Moment hierarchy for the transverse-field Ising antiferromagnet on the triakis triangular lattice with centred triangles, J = (1, 1, 1, 1), h = 1.5

Spins 1/2 with Pauli matrices X, Y, Z sit on the infinite triakis triangular lattice with centred triangles. Its 2D cell has nine sites (A, B1, B2, C1 to C6), and A(1,0) is A shifted by (1,0) cells. Each cell's 27 bonds form four symmetry classes:
class 1, J₁ = 1: A–A(1,0), A–A(0,1), A–A(1,−1) (making a connected net)
class 2, J₂ = 1: A–B1, A–B1(−1,0), A–B1(0,−1), A–B2, A–B2(0,−1), A–B2(1,−1) (making a connected net)
class 3, J₃ = 1: A–C1, A–C1(1,−1), A–C2, A–C2(0,−1), A–C3, A–C3(0,−1), A–C4(−1,0), A–C4(0,−1), A–C5, A–C5(−1,0), A–C6, A–C6(1,0) (spokes, making a connected net)
class 4, J₄ = 1: B1–C2, B1–C4, B1–C5, B2–C1, B2–C3, B2–C6(0,1) (spokes, making three-arm stars)
H = Σ J ZᵢZⱼ − h Σ Xᵢ counts each bond once, with h = 1.5. Bound the ground-state energy per site, e.

Bounds and proved ranges are rounded outwards (lower ends down, upper ends up), and a tiny safety margin can shift even round values. Gaps and percentages come from the printed numbers.

Let z₁, z₂, z₃, z₄ be the means of ⟨ZZ⟩ over each class and x(A), x(B), x(C) those of ⟨X⟩ over each letter's sites. Then e = (1/3)z₁ + (2/3)z₂ + (4/3)z₃ + (2/3)z₄ − (1/6)x(A) − (1/3)x(B) − x(C). Squares give a first bound. Products are symmetrized, so that anticommuting strings cancel, and a string outside H is bounded by ±1.
Call A site 0 and A(1,0), A(−1,0), A(0,1), A(0,−1), A(1,−1), A(−1,1), B1, B2, B1(−1,0), B1(0,−1), B2(0,−1), B2(1,−1), C1, C2, C3, C5, C6, C2(0,−1), C3(0,−1), C4(−1,0), C4(0,−1), C5(−1,0), C6(1,0), C1(1,−1) sites 1 to 24, with T₁ = Z₀Z₁+Z₀Z₂+Z₀Z₃+Z₀Z₄+Z₀Z₅+Z₀Z₆, T₂ = Z₀Z₇+Z₀Z₈+Z₀Z₉+Z₀Z₁₀+Z₀Z₁₁+Z₀Z₁₂, T₃ = Z₀Z₁₃+Z₀Z₁₄+Z₀Z₁₅+Z₀Z₁₆+Z₀Z₁₇+Z₀Z₁₈+Z₀Z₁₉+Z₀Z₂₀+Z₀Z₂₁+Z₀Z₂₂+Z₀Z₂₃+Z₀Z₂₄ and T₄ = X₀. For V = −1.05 − 0.02 T₁ − 0.02 T₃ + T₄,
  0 ≤ V² = 1.1025 + 0.042 T₁ + 0.042 T₃ − 2.1 T₄ + 0.0004 T₁² + 0.0008 T₁T₃ − 0.04 T₁T₄ + 0.0004 T₃² − 0.04 T₃T₄ + T₄².
On average T₁ = 6z₁, T₃ = 12z₃, T₄ = x(A), T₁² ≤ 24 + 12z₁, T₁T₃ ≤ 60 + 12z₃, T₁T₄ = 0, T₃² ≤ 144, T₃T₄ = 0 and T₄² = 1, so 0.2568 z₁ + 0.5136 z₃ − 2.1 x(A) ≥ −2.2177.
Call B1 site 0 and A, A(1,0), A(0,1), C2, C4, C5 sites 1 to 6, with T₁ = Z₀Z₁+Z₀Z₂+Z₀Z₃, T₂ = Z₀Z₄+Z₀Z₅+Z₀Z₆ and T₃ = X₀. For V = −1.07 − 0.13 T₁ − 0.1 T₂ + T₃,
  0 ≤ V² = 1.1449 + 0.2782 T₁ + 0.214 T₂ − 2.14 T₃ + 0.0169 T₁² + 0.026 T₁T₂ − 0.26 T₁T₃ + 0.01 T₂² − 0.2 T₂T₃ + T₃².
On average T₁ = 3z₂, T₂ = 3z₄, T₃ = x(B), T₁² = 3 + 6z₁, T₁T₂ ≤ 3 + 6z₃, T₁T₃ = 0, T₂² ≤ 9, T₂T₃ = 0 and T₃² = 1, so 0.1014 z₁ + 0.8346 z₂ + 0.156 z₃ + 0.642 z₄ − 2.14 x(B) ≥ −2.3636.
Call C1 site 0 and A, A(−1,1), B2 sites 1 to 3, with T₁ = Z₀Z₁+Z₀Z₂, T₂ = Z₀Z₃ and T₃ = X₀. For V = −1.34 − 0.63 T₁ − 0.56 T₂ + T₃,
  0 ≤ V² = 1.7956 + 1.6884 T₁ + 1.5008 T₂ − 2.68 T₃ + 0.3969 T₁² + 0.7056 T₁T₂ − 1.26 T₁T₃ + 0.3136 T₂² − 1.12 T₂T₃ + T₃².
On average T₁ = 2z₃, T₂ = z₄, T₃ = x(C), T₁² = 2 + 2z₁, T₁T₂ = 2z₂, T₁T₃ = 0, T₂² = 1, T₂T₃ = 0 and T₃² = 1, so 0.7938 z₁ + 1.4112 z₂ + 3.3768 z₃ + 1.5008 z₄ − 2.68 x(C) ≥ −3.903.
Multiplying by 5/63, 0.1558 and 0.3743 and adding gives e ≥ −2.00515 + R, with the remainder R = 0.00004 z₁ + 0.00843 z₂ + 0.00434 z₃ + 0.0049 z₄ + 0.00008 x(B) + 0.00313 x(C) (rounded away from zero). Since z₁ ≥ −1, z₂ ≥ −1, z₃ ≥ −1, z₄ ≥ −1, x(B) ≥ −1 and x(C) ≥ −1, R ≥ −0.02092. So e ≥ −2.0261.

Any state bounds e from above. These repeat a unit along the given cell vectors, perhaps with commuting or disjoint gates on top, so that interval arithmetic can evaluate them on the infinite lattice.
optimized unit | repeated by | e ≤
nine unentangled spins | (1,0) (0,1) | −1.7253
nine spins with 27 commuting gates exp(−iθSᶻSᶻ), one a bond, in local axes | (1,0) (0,1) | −1.7690
one 16-site, two 4-site and one 3-site cluster | (1,1) (1,−2) | −1.7822
one 16-site, two 4-site and one 3-site cluster joined by three 4-site gates | (1,1) (1,−2) | −1.7876

The matrix ⟨P†Q⟩ over any list of operators is positive semidefinite in every state. A ground state averaged over symmetries keeps its energy, so entries can be equated under translations and 12 point operations, and many vanish or coincide by spin symmetries and time reversal. Optimizing over the remaining entries, or moments, is a semidefinite program, whose dual certificate is verified in interval arithmetic. Lists are centred on A, B1 and C1, with 1 included, and reach is the sum of an operator's sites' distances from the centre, in bonds. For example, with A, A(1,0), B1, C1 as sites 0 to 3, the matrix's real part includes
P \ Q | Z₀ | Z₁ | Z₂ | Z₃ | iY₀
Z₀ | 1 | z₁ | z₂ | z₃ | x(A)
Z₁ | z₁ | 1 | z₂ | ⟨Z₁Z₃⟩ | 0
Z₂ | z₂ | z₂ | 1 | ⟨Z₂Z₃⟩ | 0
Z₃ | z₃ | ⟨Z₁Z₃⟩ | ⟨Z₂Z₃⟩ | 1 | 0
iY₀ | x(A) | 0 | 0 | 0 | 1

rung | operators added (how many at each centre) | moments | e ≥ | relative gap to −1.7876 | seconds
1 | X, Y, Z to reach 1 (75+21+12); H's own bond strings to reach 1 (24+6+3) | 144 | −1.8740 | 4.8% | <0.1
2 | H's own bond strings to reach 2 (66+15+6) | 335 | −1.8740 | 4.8% | 0.1
3 | other Pauli strings on bonds to reach 1 (192+48+24) | 640 | −1.8383 | 2.8% | 0.6
4 | X, Y, Z to reach 2 (309+165+126); H's own bond strings to reach 4 (294+153+115) | 4486 | −1.8344 | 2.6% | 30

Starting from rung 3's −1.8383, each group of operators is either dropped or extended by one shell, and the extensions' gains were used to choose rung 4:
operators | e ≥ if dropped | next reach (how many) | moments | e ≥ if extended
X, Y, Z | −1.8540 | 2 (309+165+126) | 2258 | −1.8351
H's own bond strings | −1.8468 | 3 (174+72+51) | 1599 | −1.8376
other Pauli strings on bonds | −1.8740 | not run | – | –
Dropping other Pauli strings on bonds costs most, 0.0357 or 70% of that rung's gap. Of the extensions that were run, that of X, Y, Z gains most, 0.0032 or 6.3% of that rung's gap.

Rung 4 raises the −2.0261 worked out above to −1.8344, with a separate certificate that isn't printed. So −1.8344 ≤ e ≤ −1.7876, which is 0.0623 to 0.1091 below the unentangled state's −1.7253. Minimizing and maximizing a mean under rung 3 and e ≤ −1.7876 bounds it too.
symmetry-averaged mean | rung 4, uncertified | best trial state | proved range
z₁ | −0.141 | −0.295 | −0.334 to 0.800
z₂ | −0.087 | −0.053 | −0.517 to 0.177
z₃ | −0.260 | −0.217 | not run
z₄ | −0.206 | −0.228 | not run
x(A) | 0.564 | 0.365 | not run
x(B) | 0.878 | 0.873 | not run
x(C) | 0.859 | 0.861 | 0.636 to 0.965
ZZ on A–C4 (2 steps) | 0.176 | not run | −0.609 to 0.596
ZZ on A–C1(1,0) (2 steps) | 0.127 | not run | −0.650 to 0.607
ZZ on A–C4(1,0) (3 steps) | −0.096 | not run | not run
ZZ on A–C1(2,0) (3 steps) | −0.099 | not run | not run

At other values of h, rung 3 and a state with commuting gates, its repeating unit and angles chosen afresh for each row, give these bounds, beside some of the rung's uncertified means:
h | e ≥ | e ≤ | relative gap | x(A) | x(B) | x(C) | ZZ on A–C4
0 | −1.0001 | −0.9999 | 0.020% | 0.00 | 0.00 | 0.00 | 0.08
0.5 | −1.1701 | −1.1666 | 0.30% | 0.20 | 0.93 | 0.34 | −0.86
1 | −1.4523 | −1.4293 | 1.6% | 0.43 | 0.85 | 0.66 | −0.25
2 | −2.2718 | −2.2352 | 1.6% | 0.68 | 0.92 | 0.92 | 0.20
2.5 | −2.7274 | −2.6951 | 1.2% | 0.76 | 0.94 | 0.95 | 0.14
3.5 | −3.6722 | −3.6516 | 0.56% | 0.86 | 0.96 | 0.97 | 0.08